The ground-state spin of Fe₁₂ as a ring of 12 with second-neighbour bonds

All 12 sites are Fe³⁺ (s = 5/2). H = Σ J Sᵢ·Sⱼ over 24 bonds (model values, cm⁻¹):
J = 20 on 1–3, 1–11, 2–4, 2–12, 3–5, 4–6, 5–7, 6–8, 7–9, 8–10, 9–11, 10–12
J = 10 on 1–2, 1–12, 2–3, 3–4, 4–5, 5–6, 6–7, 7–8, 8–9, 9–10, 10–11, 11–12
Without diagonalizing, which total spin from 0 to 30 has the least energy E(S)? M is the total Sᶻ.

Bounds are rounded outwards (lower ones down, upper ones up). Differences and the percentage come from the printed bounds.

Lieb–Mattis fails on the loop 1–2–3–1, with its 3 antiferromagnetic bonds. A best collinear state turns 2, 3, 6, 7, 10, 11 down and frustrates 1–12, 2–3, 4–5, 6–7, 8–9, 10–11, for an energy −2250 + 2×375 = −1500 and |M| = 0.

S(A) sums the spins on the sites A, and a ⊗ b → c gives the sizes of two spins and of their sum. In a coupled state Sᵢ acts as gᵢS(A) (projection theorem), with g = 1 at first. Joining A to B adds the energy K times the product S(A)·S(B), where K = Σ J gᵢgⱼ over the bonds between them:
  Align S(1,5) to 5: g = 1/2.
  Align S(2,6) to 5: g = 1/2.
  Align S(7,11) to 5: g = 1/2.
  Align S(8,12) to 5: g = 1/2.
  S(1,5) with S₃, 5 ⊗ 5/2 → 5/2: product (8.75 − 30 − 8.75)/2 = −15, K = 2×20×(1/2) = 20, energy −300; g scales by (30 − 15)/8.75 = 12/7 and −5/7.
  S(1,3,5) with S₉, 5/2 ⊗ 5/2 → 5: product (30 − 8.75 − 8.75)/2 = 6.25, K = 0, energy 0; g scales by 1/2 and 1/2.
  S(8,12) with S₁₀, 5 ⊗ 5/2 → 5/2: product (8.75 − 30 − 8.75)/2 = −15, K = 2×20×(1/2) = 20, energy −300; g scales by (30 − 15)/8.75 = 12/7 and −5/7.
  S₄ with S(8,10,12), 5/2 ⊗ 5/2 → 5: product (30 − 8.75 − 8.75)/2 = 6.25, K = 0, energy 0; g scales by 1/2 and 1/2.
  S(1,3,5,9) with S(7,11), 5 ⊗ 5 → 0: product (0 − 30 − 30)/2 = −30, K = 2×20×(3/7)×(1/2) + 2×20×(1/2)×(1/2) = 130/7, energy −3900/7.
  S(2,6) with S(4,8,10,12), 5 ⊗ 5 → 0: product (0 − 30 − 30)/2 = −30, K = 2×20×(1/2)×(1/2) + 2×20×(3/7)×(1/2) = 130/7, energy −3900/7.
So min E ≤ −2×300 − 2×3900/7 = −12000/7, with S = 0. A matrix-product state certifies E(0) ≤ −1765.6. Any sector with a lower bound above that is out.

Split H − 97.5M into solvable pieces and their symmetry images, whose minima add up to a lower bound. M′ is a piece's own M:
  15 S₁·S₃ − 30M′ is least at 5/2 ⊗ 5/2 → 1: 15×(−7.75) − 30×1 = −146.25 [12 images]
  2.5 S(1,2,3)² − 12.5M′ is least at spin 3/2: 2.5×3.75 − 12.5×(3/2) = −9.375 [12 images]
Bonds in several pieces get their full J: 2×5 = 10 on 1–2; 15 + 5 = 20 on 1–3 (and bonds equivalent by symmetry). The pieces' fields total 2×30 + 3×12.5 = 97.5 on every site. Subtract the squares' s(s+1) terms, 787.5. The sum is −12×146.25 − 12×9.375 − 787.5 = −2655, so at M = S, E(S) ≥ −2655 + 97.5S. That reaches −1765.6 at S ≈ 9.12, and excludes S ≥ 10.

A moment bound minimizes ⟨H⟩ requiring only ⟨O†O⟩ ≥ 0 for spin polynomials O of a given degree (at degree 3, scalars and vectors on connected sites), and that S² acts as S(S+1) in the moments used. Optimality adds two facts about a sector's lowest state: ⟨[H, Sᵢ·Sⱼ×Sₖ]⟩ = 0, and ⟨[O, [H, O]]⟩ ≥ 0 for O = Σ c Sᵢ·Sⱼ. Certified bounds on E(S) (costs are for S = 0), with a dash where one wasn't run:
S | multiplets | degree 1 (6 moments, <0.1 s) ≥ | degree 2 (126, 0.1 s) ≥ | + optimality (126, 0.2 s) ≥ | + degree 3 (800, 2 s) ≥ | trial ≤
0 | 1,949,156 | −2100.1 | −1775.0 | −1774.0 | −1767.6 | −1765.6
1 | 5,696,691 | −2091.7 | −1766.2 | −1764.6 | −1758.1 | −1751.1
2 | 9,010,561 | −2075.1 | −1747.5 | – | – | –
3 | 1.2×10⁷ | −2050.1 | −1720.0 | – | – | –
4 | 1.3×10⁷ | −2016.7 | −1683.7 | – | – | –
5 | 1.4×10⁷ | −1975.1 | −1638.9 | – | – | –
6 | 1.5×10⁷ | −1925.1 | −1585.4 | – | – | –
7 | 1.4×10⁷ | −1866.7 | −1523.4 | – | – | –
8 | 1.3×10⁷ | −1800.1 | −1452.8 | – | – | –
9 | 1.1×10⁷ | −1725.1 | – | – | – | –
The spins not listed are already excluded.

Degree 1 removes S = 9; degree 2 removes S = 2 to 8; optimality removes S = 1. E(0) is enclosed to 2 cm⁻¹ (0.11% of 1765.6). So the ground state has S = 0, as the collinear state suggests. The lowest level of another spin lies between −1758.1 + 1765.6 = 7.5 and −1751.1 + 1767.6 = 16.5 cm⁻¹ higher.

Uncertified, symmetrized ⟨Sᵢ·Sⱼ⟩ at S = 0 in the last relaxation (trial state in brackets), for one bond of each symmetry class: −0.18 (−0.16) on 1–2, −7.28 (−7.28) on 1–3.